A particle in a convex hexagon

The vertices are A(0, 0), B(1, 0), C(7, 1), D(4, 3), E(2, 4) and F(0, 4). Bound the lowest eigenvalue λ of the continuum −∇² with hard walls.

Bounds are rounded outwards (lower ones down, upper ones up), and mean energies are rounded up. Gaps and errors come from the printed bounds.

Each side has a linear function d that vanishes on it, and a point's distance from it is d/|∇d|.

side | function | length | value at (2, 2) | length/distance
AB | d₁ = y | 1 | 2 | 1/2
BC | d₂ = 6y + 1 − x | √37 | 11 | 37/11
CD | d₃ = 17 − 2x − 3y | √13 | 7 | 13/7
DE | d₄ = 10 − x − 2y | √5 | 4 | 5/4
EF | d₅ = 4 − y | 2 | 2 | 1
FA | d₆ = x | 4 | 2 | 2

The area is S = 18, the perimeter P = 18.924, and the last column adds up to Q = 9.9708. As d₂ + 3d₄ + 4d₆ = 31, the inradius is R ≤ 31/(√37 + 3√5 + 4) ≤ 1.847. With j = 2.4048255… the first zero of J₀, the classical inequalities for convex regions give:

name | inequality | bound
Hersch | λ ≥ (π/2R)² | 0.7232
Makai | λ ≥ (πP/4S)² | 0.6818
Faber–Krahn | λ ≥ πj²/S | 1.009
Pólya–Szegő | λ ≤ j²Q/2S | 1.602
Pólya | λ ≤ (πP/2S)² | 2.728

Next, |∇ψ|² = (1/5)(∂xψ − 2∂yψ)² + (1/5)(2∂xψ + ∂yψ)². The longest chords in these directions are (25/13)×(1, −2) (between F and (25/13, 2/13)) and (17/7)×(2, 1) (between A and (34/7, 17/7)). On a chord t×v, the squared derivative along v costs at least π²/t², so λ ≥ π²(169/3125 + 49/1445) ≥ 0.8684.

Barta's bound is the infimum of −∇²φ/φ for a positive φ. With φ = d₂ d₃^0.5 d₄^0.5 d₅^0.3 d₆ that ratio is

3.25/d₃² + 1.25/d₄² + 0.21/d₅² + 16/(d₂d₃) + 11/(d₂d₄) + 3.6/(d₂d₅) + 2/(d₂d₆) − 4/(d₃d₄) − 0.9/(d₃d₅) + 2/(d₃d₆) − 0.6/(d₄d₅) + 1/(d₄d₆).

Exact Bernstein coefficients on 18 triangles show it to be at least 0.886. At (1.9, 2.1), where d = (2.1, 11.7, 6.9, 3.9, 1.9, 1.9), it is 0.8890. This bound is below Faber–Krahn's.

Crouzeix–Raviart elements prove λ₂ ≥ 2.53, so Temple's bound is mean − variance/(2.53 − mean). The trial states are d₁d₂d₃d₄d₅d₆ times a polynomial. The mean energy and variance below belong to the polynomial that is best for Temple, and Rayleigh's upper bound has its own.

degree | terms | mean | variance | Temple | Rayleigh | gap/Rayleigh | time
0 | 1 | 1.529 | 2.12 | no bound | 1.529 | – | 5 ms
1 | 3 | 1.495 | 2.00 | no bound | 1.490 | – | 6 ms
2 | 6 | 1.4224 | 1.54 | 0.032 | 1.353 | 98% | 8 ms
4 | 15 | 1.432 | 1.263 | 0.281 | 1.306 | 78% | 10 ms
6 | 28 | 1.417 | 1.101 | 0.427 | 1.287 | 67% | 20 ms
8 | 45 | 1.406 | 0.966 | 0.546 | 1.2790 | 57% | 40 ms

Lehmann–Goerisch with 731 quintic finite-element functions gives 1.271687 ≤ λ ≤ 1.271689. Measured from the latter, Temple's error at degree 8 is about 99 times Rayleigh's. At D, with 172.9°, ψ grows as r^1.04, but these polynomials as r².